Band bottom of a tetragonal array of antidots with space group P4/mmm

A particle in the infinite continuum has H = −∇²/(4π²) + V. The cell is spanned by perpendicular vectors of lengths 1, 1 and 1.25. With centres in fractional coordinates, V = 2.5 in a ball of radius 0.45 centred at (0, 0, 1/2); and V = 0 elsewhere. Bound its least energy E₀.

Bounds are rounded outwards (lower ones down, upper ones up), and each term in a sum's upper bound is rounded up. Percentage widths come from the printed numbers.

The balls fill f = (4π/3)×0.45³/1.25 ≈ 0.30536 of the cell. So ⟨V⟩ ≈ 0.7634, its variance is σ² ≈ 1.326, and 0 ≤ E₀ ≤ 0.764. Wave vectors are listed in the reciprocal basis, so exp(2πi G·r) is periodic for integers G = (h, j, l), and |G|² = h² + j² + 0.64l². The ground state is periodic, and every wave but the constant has kinetic energy t = |G|² ≥ 0.64. Temple's bound fails, since 0.64 doesn't exceed ⟨V⟩. Capping all those t at 0.64 lowers H to 0.64 + V minus 0.64 times the projector on the constant. So E is a lower bound if 0.64 + V − E is positive, with harmonic mean at least 0.64. At E = 0.164 that mean is 1/(0.30536/2.976 + 0.69464/0.476) ≈ 0.6402.

The Fourier coefficients are V(G) = V f F S, where F = 3(sin x − x cos x)/x³ at x = 2π|G| × radius, and S is the mean of exp(−2πi G·r) over the centres. Let w sum |V(G)|² over a set of equivalent G, so that by Parseval the w total σ². Off the constant, H ≥ t, so by the Schur complement any E below 0.64 with Σ w/(t − E) ≤ ⟨V⟩ − E is a lower bound. Try E = −0.187, with F and w calculated from unrounded values:

G | count | t | x | F | S | w | w/(t + 0.187) ≤
(0, 0, 1) | 2 | 0.64 | 2.26 | 0.573 | −1 | 0.38335 | 0.4636
(1, 0, 0) | 4 | 1 | 2.83 | 0.398 | 1 | 0.3691 | 0.3110
(1, 0, 1) | 8 | 1.64 | 3.62 | 0.174 | −1 | 0.1410 | 0.0772
(1, 1, 0) | 4 | 2 | 4.00 | 0.087 | 1 | 0.0178 | 0.0082
(0, 0, 2) | 2 | 2.56 | 4.52 | −0.004 | 1 | 2.22×10⁻⁵ | 0.0001
(1, 1, 1) | 8 | 2.64 | 4.59 | −0.014 | −1 | 0.000906 | 0.0004
(1, 0, 2) | 8 | 3.56 | 5.33 | −0.078 | 1 | 0.0280 | 0.0075
(2, 0, 0) | 4 | 4 | 5.65 | −0.086 | 1 | 0.0171 | 0.0041

The remaining 0.3687, or 28% of σ², has t ≥ 4.56 and adds at most 0.0777. The total, 0.9498, is under ⟨V⟩ − E ≥ 0.9504, so E₀ ≥ −0.187, which is worse than 0.164, and even than min V.

Now keep all waves below t = Λ, and write [g] for a function's matrix in them. Schur's bound subtracts ([V²] − [V]²)/(Λ − E) from [V]. Capping the kinetic energy at Λ replaces [V] by [1/(Λ + V − E)]⁻¹ − Λ + E, since a positive g is at least [1/g]⁻¹. Either way, E is a lower bound if t plus that matrix has no eigenvalue below E.

waves | Λ | Ritz (upper) | Schur | capped | width/(⟨V⟩ − E₀) | time
1 | 0.640 | 0.77 | −0.46 | 0.16 | 125% | 4 ms
19 | 2.56 | 0.303 | 0.195 | 0.248 | 11% | 5 ms
41 | 4.56 | 0.286 | 0.255 | 0.263 | 4.7% | 7 ms
139 | 9.64 | 0.2795 | 0.2702 | 0.2715 | 1.6% | 27 ms
399 | 18.2 | 0.2773 | 0.2740 | 0.2743 | 0.62% | 0.2 s
1011 | 33.4 | 0.2766 | 0.2753 | 0.2754 | 0.25% | 2.2 s

So 0.2754 ≤ E₀ ≤ 0.2766. The table's percentages take ⟨V⟩ − E₀ as 0.4868. From 139 waves on, the width falls about as Λ^−1.5. The Ritz state has kinetic energy 0.18, and 3.9% of its weight in the balls, which fill 31%.

Second-order perturbation theory has Σw/t ≈ 0.5990 + 0.3691 + 0.0860 + 0.0089 + 9×10⁻⁶ + 0.0003 + 0.0079 + 0.0043, plus at most 0.0809. Its energy, in [−0.394, −0.312], is provably too low.

At other strengths:

V scaled by | ⟨V⟩ | capped, one wave | E₀ from 399 waves
−1 | −0.763 | −2.094 | [−1.7527, −1.7470]
0.25 | 0.191 | 0.105 | [0.1352, 0.1357]
1 | 0.763 | 0.164 | [0.2743, 0.2773]
4 | 3.054 | 0.186 | [0.379, 0.393]